Smearing bounds for a quantum plasma of four species

Point charges Z fill space on a rigid background of charge density −3/(4πr_s³), with Coulomb forces, in Hartree units. We bound the ground-state energy per particle, ε, at r_s = 0.04, 0.2, 3 and 8.

Species | Fixed share | Z | Mass | Statistics
A | 0.2 | 2 | 1 | Fermi, one flavour
B | 0.6 | 3 | 3 | Fermi, one flavour
C | 0.1 | 4 | 4 | Fermi, four flavours
D | 0.1 | 5 | 5 | Fermi, four flavours

Bounds are rounded outwards (lower ones down, upper ones up), and each species' trial energy is rounded up. Gaps come from the printed numbers.

Following Lieb and Narnhofer, smear each charge over a radius R, with a share Q(y) of it within yR. By Newton's theorem that lowers the repulsion, and with the self-energies Z²α/R added the electrostatic energy is positive. Here α = (1 + ∫₀¹Q²/y² dy)/2. The background costs ZβR²/(2r_s³) more, with β = ∫₀¹y² dQ. The best R = r_s∛(Zα/β) bounds the potential energy by −cZ^(5/3)/r_s, where c = (3/2)∛(α²β).

(a) The density ∝ (1 + 3y)(1 − y⁴)/y has Q = (21/38)y² + (21/19)y³ − (7/38)y⁶ − (9/19)y⁷, so Q²/y² = (441/1444)y² + (441/361)y³ + (441/361)y⁴ − (147/722)y⁶ − (336/361)y⁷ − (378/361)y⁸ + (49/1444)y¹⁰ + (63/361)y¹¹ + (81/361)y¹². Then 2α = 1 + 147/1444 + 441/1444 + 441/1805 − 21/722 − 42/361 − 42/361 + 49/15884 + 21/1444 + 81/4693 = 735441/516230, and β = 21/76 + 63/95 − 21/152 − 7/19 = 329/760. So ∛(α/β) = 1.181 and c ≤ 0.9051.

(b) The density ∝ y³(1 + y³)(1 − y²) has Q = (132/49)y⁶ − (99/49)y⁸ + (88/49)y⁹ − (72/49)y¹¹, so Q²/y² = (17424/2401)y¹⁰ − (26136/2401)y¹² + (23232/2401)y¹³ + (9801/2401)y¹⁴ − (36432/2401)y¹⁵ + (7744/2401)y¹⁶ + (14256/2401)y¹⁷ − (12672/2401)y¹⁸ + (5184/2401)y²⁰. Then 2α = 1 + 1584/2401 − 26136/31213 + 11616/16807 + 3267/12005 − 2277/2401 + 7744/40817 + 792/2401 − 12672/45619 + 1728/16807 = 417058191/352862965, and β = 99/49 − 396/245 + 72/49 − 792/637 = 2007/3185. So ∛(α/β) = 0.9788 and c ≤ 0.9057.

(c) The density ∝ y²(1 + 3y²)(1 − y²)² has Q = (693/208)y⁵ + (495/208)y⁷ − (1925/208)y⁹ + (945/208)y¹¹, so Q²/y² = (480249/43264)y⁸ + (343035/21632)y¹⁰ − (2423025/43264)y¹² − (148995/10816)y¹⁴ + (4641175/43264)y¹⁶ − (1819125/21632)y¹⁸ + (893025/43264)y²⁰. Then 2α = 1 + 53361/43264 + 31185/21632 − 2423025/562432 − 9933/10816 + 4641175/735488 − 1819125/411008 + 42525/43264 = 933702/709631, and β = 495/208 + 385/208 − 1575/208 + 10395/2704 = 85/169. So ∛(α/β) = 1.094 and c ≤ 0.9024.

The uniform ball has α = β = 3/5 and c = 9/10, the best of these. Here ⟨Z^(5/3)⟩ = 0.2 × 3.1748 + 0.6 × 6.2403 + 0.1 × 10.079 + 0.1 × 14.620 = 6.8490, which one radius for all would raise to ∛(⟨Z²⟩²⟨Z⟩) = ∛(10.3² × 3.1) = 6.9026. Ideal Fermi seas bound the kinetic energy by (0.2 × 0.28215 + 0.6 × 0.19563 + 0.1 × 0.017634 + 0.1 × 0.014107)/r_s² = 0.17698/r_s². From above, fermions take the best of a Fermi sea, a polarized one and a polarized determinant of Gaussians on a bcc lattice. The species are either mixed but independent, or apart in neutral domains, and the table has each one's energy per particle.

r_s | 0.04 | 0.2 | 3 | 8
ε ≥, uniform balls of one radius | −44.7 | −26.64 | −2.052 | −0.7738
ε ≥, (a) | −44.4 | −26.58 | −2.047 | −0.7722
ε ≥, (b) | −44.5 | −26.60 | −2.049 | −0.7727
ε ≥, (c) | −44.0 | −26.48 | −2.041 | −0.7699
ε ≥, uniform balls with R ∝ ∛Z | −43.5 | −26.40 | −2.036 | −0.7678
A mixed | 153.2 (sea) | 2.43 (sea) | −0.332 (crystal) | −0.1459 (crystal)
B mixed | 47.2 (sea) | −10.63 (crystal) | −1.334 (crystal) | −0.5325 (crystal)
C mixed | −46.8 (crystal) | −16.79 (crystal) | −1.417 (crystal) | −0.5465 (crystal)
D mixed | −103.3 (crystal) | −28.89 (crystal) | −2.260 (crystal) | −0.8639 (crystal)
ε ≤, mixed | 44.0 | −10.46 | −1.234 | −0.4897
A apart | 644.8 (sea) | 18.47 (sea) | −0.542 (crystal) | −0.2617 (crystal)
B apart | 85.7 (sea) | −11.17 (crystal) | −1.574 (crystal) | −0.6323 (crystal)
C apart | −48.4 (sea) | −28.41 (crystal) | −2.720 (crystal) | −1.0624 (crystal)
D apart | −140.8 (crystal) | −48.72 (crystal) | −4.076 (crystal) | −1.5708 (crystal)
ε ≤, apart | 161.5 | −10.72 | −1.732 | −0.6950
best gap/(0.9⟨Z^(5/3)⟩/r_s) | 57% | 51% | 15% | 9.4%

With each species in its own neutral domain, the kinetic bound becomes 0.40130/r_s², so ε ≥ 96.7 at r_s = 0.04. That exceeds the upper bound, so there they don't separate in that way.